Quantum bond vibrations in a C₁₆H₁₄ skeleton with one six-membered ring and one eight-membered ring

In a Su–Schrieffer–Heeger model without Coulomb terms, 16 π electrons in all, each of spin ½, move on 16 carbon atoms, bonded along 1–2–3–4–5–6–7–8–9–10–11–12–5, 8–16–15–14–13–9. The one-electron matrix h has −t on each of the 17 bonds, and each t is the coordinate of its own untruncated oscillator, with the potential (t − 1)²/κ and the quantum ω. In units of an unstrained bond's hopping, κ = 1 and ω = 0.05. Enclose the ground energy E, counted from the free oscillators' zero-point energy.

Bounds are rounded outwards (lower ones down, upper ones up), and both terms of a bond's energy are rounded so as to lower it. The tables' gaps come from the printed numbers.

At t = 1, det(x + h) = x¹⁶ − 17x¹⁴ + 115x¹² − 399x¹⁰ + 761x⁸ − 788x⁶ + 403x⁴ − 78x² + 1. The occupied Hückel levels are −2.305, −1.995, −1.579, −1.500, −1.283, −0.942, −0.648, −0.117, which before rounding give −20.736. A Lewis structure that doubles 1–2, 3–4, 5–12, 6–7, 8–16, 9–13, 10–11, 14–15, at t = 2, gives E ≤ −8·3 = −24.

At any geometry the electrons' energy is at least −tr|X|, with X = h − μ, and tr|X| ≤ tr(A + XA⁻¹X)/2 for every matrix A > 0. That is quadratic in the t's, so H lies above a set of softened harmonic oscillators. For μ = 0 and a diagonal A, each atom adds −A/2. A bond gains −ct², with c the mean of 1/A on its two atoms, and its ground energy is −c/(1 − κc) + (ω/2)(√(1 − κc) − 1).
A = 2.5, as in McClelland's bound, gives E ≥ −16·1.25 − 17(0.6667 + 0.0057) = −31.4308. Better, take A = 1.9 on the one atom with one bond, 2.4 on the twelve atoms with two bonds and 2.8 on the three atoms with three bonds:
one bond of type 1–2: c = 215/456, 1 − κc = 241/456, energy −0.8922 − 0.0069
eight bonds of type 2–2: c = 5/12, 1 − κc = 7/12, energy −0.7143 − 0.006
seven bonds of type 2–3: c = 65/168, 1 − κc = 103/168, energy −0.6311 − 0.0055
one bond of type 3–3: c = 5/14, 1 − κc = 9/14, energy −0.5556 − 0.005
So E ≥ −(1·1.9 + 12·2.4 + 3·2.8)/2 − 1·0.8991 − 8·0.7203 − 7·0.6366 − 1·0.5606 = −31.2283.

From above, relaxing the bonds to t = 1 + κp, with p the bond order, moves the levels to −3.63, −3.17, −2.61, −2.44, −2.04, −1.56, −1.32, −0.59, at an elastic cost of 7.080. From the unrounded levels, that determinant gives E ≤ −27.634, and mixing in states with one phonon and one electron–hole pair gives E ≤ −27.667 (40 ms). The unrounded levels' HOMO–LUMO gap goes from 0.235 to 1.183. The tables give upper minus lower bound relative to the upper bound's gain over Hückel, here 6.931. The choice A = |X|, with μ at the Fermi level, makes the inequality exact at one geometry. At the relaxed one its diagonal is 1.80, 2.28, 2.11, 2.14, 2.40, 2.12, 2.11, 2.42, 2.43, 2.06, 2.16, 2.00, 2.16, 2.20, 2.19, 2.16. The first two rows are worked above, and each later bound is a separate certificate with a full matrix A.
A | E ≥ | gap
a number | −31.4308 | 54%
by number of bonds | −31.2283 | 51%
|X| with every t ≈ 1.60 | no bound: the oscillators are unstable | undefined
|X| at the relaxed geometry | −27.808 | 2.0%
optimized (20 ms) | −27.806 | 2.0%

At the relaxed geometry the comparison potential touches the true one and is convex, so for classical nuclei that geometry is the global minimum (to 10⁻⁶ in energy). The optimized A leaves frequencies of 0.19 to 0.80 times ω. Against the determinant it loses 0.172, 1.2% of that in the potential's minimum and 98.8% in zero-point energy, while the phonon admixture gains 0.033. Uncertified:
bonds | Hückel p | relaxed t | mean t in the lower bound
1–2 | 0.86 | 1.93 | 1.92
2–3 | 0.50 | 1.36 | 1.37
3–4 | 0.75 | 1.87 | 1.85
4–5 | 0.50 | 1.37 | 1.39
5–6 | 0.38 | 1.30 | 1.32
5–12 | 0.69 | 1.82 | 1.78
6–7 | 0.85 | 1.91 | 1.89
7–8 | 0.37 | 1.29 | 1.31
8–9 | 0.55 | 1.58 | 1.57
8–16 | 0.65 | 1.67 | 1.66
9–10 | 0.39 | 1.30 | 1.33
9–13 | 0.64 | 1.66 | 1.65
10–11 | 0.79 | 1.88 | 1.85
11–12 | 0.50 | 1.37 | 1.40
13–14, 15–16 | 0.63 | 1.64 | 1.64
14–15 | 0.68 | 1.68 | 1.67

one change | range of relaxed t | E ≥, relaxed A | E ≥, optimized A | E ≤ | gap
ω = 0.03 | as above | −27.739 | −27.738 | −27.654 | 1.2%
ω = 0.3 | as above | −28.671 | −28.608 | −27.810 | 11%
ω = 0.5 | as above | −29.362 | −29.201 | −27.907 | 18%
ω = 1 | as above | −31.089 | −30.553 | −28.103 | 33%
κ = 0.1 | 1.04 to 1.09 | −21.441 | −21.441 | −21.413 | 4.1%
κ = 0.2 | 1.07 to 1.17 | −22.144 | −22.143 | −22.094 | 3.6%
κ = 0.3 | 1.10 to 1.27 | −22.846 | −22.845 | −22.779 | 3.2%
κ = 1.2 | 1.33 to 2.13 | unstable | −29.244 | −29.092 | 1.8%
κ = 1.5 | 1.39 to 2.43 | unstable | −31.419 | −31.249 | 1.6%